Handy–Bessis bounds for a symmetric top in the potential −30 cos θ + 15 cos²θ − 2 cos⁴θ, with M = 3 and K = 2

A symmetric top, whose axis is at an angle θ to a field, has H = J² + V with V = −30 cos θ + 15 cos²θ − 2 cos⁴θ. Energies are in units of the rotational constant B, and leave out the constant (A − B)K². The angular momentum is M = 3 about the field and K = 2 about the axis, and J is not truncated. Bound the lowest level of this sector, E₀.

Bounds, including derived ones, are rounded outwards (lower ones down, upper ones up). Widths come from the printed numbers.

Let z = cos θ, with a prime for d/dz. The lowest state has no node, so μₜ = ∫zᵗ Gψ dz, with G = (1 − z)^(1/2) (1 + z)^(5/2), are the moments of a positive measure. For a test function Gh, (H − E)Gh = GR with
  R = (z² − 1)h″ + (8z − 4)h′ + (−2z⁴ + 15z² − 30z + 12 − E)h.
At E = E₀, ∫GRψ dz = 0. Taking h = zᵗ gives
  −2μₜ₊₄ + 15μₜ₊₂ − 30μₜ₊₁ + [(t + 3)(t + 4) − E]μₜ − 4tμₜ₋₁ − t(t − 1)μₜ₋₂ = 0
With μ₀ = 1, in terms of E, μ₁, μ₂ and μ₃,
  μ₄ = 6 − 0.5E − 15μ₁ + 7.5μ₂
  μ₅ = −2 + 10μ₁ − 0.5Eμ₁ − 15μ₂ + 7.5μ₃
  μ₆ = 44 − 3.75E − 116.5μ₁ + 71.25μ₂ − 0.5Eμ₂ − 15μ₃
  μ₇ = −105 + 7.5E + 297μ₁ − 3.75Eμ₁ − 231μ₂ + 77.25μ₃ − 0.5Eμ₃

Their Hankel matrix must be positive, also when weighted by 1 − z². For instance,
  μ₂μ₄ − μ₃² = 6μ₂ − 0.5Eμ₂ − 15μ₁μ₂ + 7.5μ₂² − μ₃² ≥ 0
Where that fails, some h has R > 0, which the integral above forbids at E₀. At E = −0.48,
  h = z² + 1.2z + 0.56
  h′ = 2z + 1.2
  h″ = 2
  R = −2z⁶ − 2.4z⁵ + 13.88z⁴ − 12z³ + 2.88z² − 0.224z + 0.1888
R is positive for −1 < z < 1, with minimum 0.013 at z ≈ 0.646. As h > 0 too, the local energy E + R/h exceeds E, and E₀ > −0.48 (Barta).
At E = −0.3,
  h = −z² − 1.6z − 0.5
  h′ = −2z − 1.6
  h″ = −2
  R = 2z⁶ + 3.2z⁵ − 14z⁴ + 6z³ + 10.2z² − 9.48z + 2.25
R is positive for −1 < z < 1, with minimum 0.055 at z ≈ 0.562. Here h changes sign at z ≈ −0.426. Kept only where h < 0, so that hR < 0, the test function is a trial state of energy below E, so E₀ < −0.3.
The table has the best bounds found as more moments are used, each with an exactly checked h. Diagonalization guides the search for E. The interval's width is relative to the first excitation energy in this sector, E₁ − E₀ ≈ 12.7.

moments up to | matrix size | E₀ | width | seconds
z⁴ | 3 | [−5.1, 55.1] | 4.7 | 0.02
z⁶ | 4 | [−0.463, −0.33] | 0.010 | 0.02
z⁸ | 5 | [−0.438, −0.411] | 0.0021 | 0.02
z¹⁰ | 6 | [−0.42335, −0.42307] | 2.2×10⁻⁵ | 0.03
z¹² | 7 | [−0.423300, −0.4232882] | 9.3×10⁻⁷ | 0.04
z¹⁴ | 8 | [−0.4232926, −0.4232920] | 4.7×10⁻⁸ | 0.05

With moments up to z⁶: without the matrix weighted by 1 − z², only E₀ ≤ 79.4 is found.

Perturbation theory about the free top multiplies its lowest state by 1 + h₁ + h₂ + …, with
  h₁ = (5903z − 1558z² + 48z³ + 90z⁴)/1980
Its partial sums, of the terms as rounded, compare with the best bounds on E₀ as follows.

order | energy term | sum | (sum − nearer bound)/(E₁ − E₀)
0 and 1 | 272/165 ≈ 1.6485 | 1.6485 | 0.16
2 | ≈ −3.9296 | −2.2811 | −0.15
3 | ≈ 3.6383 | 1.3572 | 0.14
4 | ≈ −3.2956 | −1.9384 | −0.12
5 | ≈ 2.4163 | 0.4779 | 0.071
6 | ≈ −0.8049 | −0.3270 | 0.0076

Let E* be the lowest level for M = 4. With test functions (1 − z) (1 + z)³ h,
  R = (z² − 1)h″ + (10z − 4)h′ + (−2z⁴ + 15z² − 30z + 20 − E)h
  −2μₜ₊₄ + 15μₜ₊₂ − 30μₜ₊₁ + [(t + 4)(t + 5) − E]μₜ − 4tμₜ₋₁ − t(t − 1)μₜ₋₂ = 0
  μ₄ = 10 − 0.5E − 15μ₁ + 7.5μ₂
  μ₅ = −2 + 15μ₁ − 0.5Eμ₁ − 15μ₂ + 7.5μ₃
  μ₆ = 74 − 3.75E − 116.5μ₁ + 77.25μ₂ − 0.5Eμ₂ − 15μ₃
At E = 9.16,
  h = z² + 1.5z + 0.76
  h′ = 2z + 1.5
  h″ = 2
  R = −2z⁶ − 3z⁵ + 13.48z⁴ − 7.5z³ − 0.76z² + 0.46z + 0.2384
R is positive for −1 < z < 1, with minimum 0.038 at z ≈ 0.575. Also h > 0, so E* > 9.16.
At E = 9.4,
  h = −z² − 2z − 0.78
  h′ = −2z − 2
  h″ = −2
  R = 2z⁶ + 4z⁵ − 13.44z⁴ + 15.7z² − 9.8z + 1.732
R is positive for −1 < z < 1, with minimum 0.029 at z ≈ 0.404. Here h changes sign at z ≈ −0.531, so E* < 9.4.
Moments up to z¹⁴ put E* in [9.2501371, 9.2501375], and E* − E₀ in [9.6734291, 9.6734301].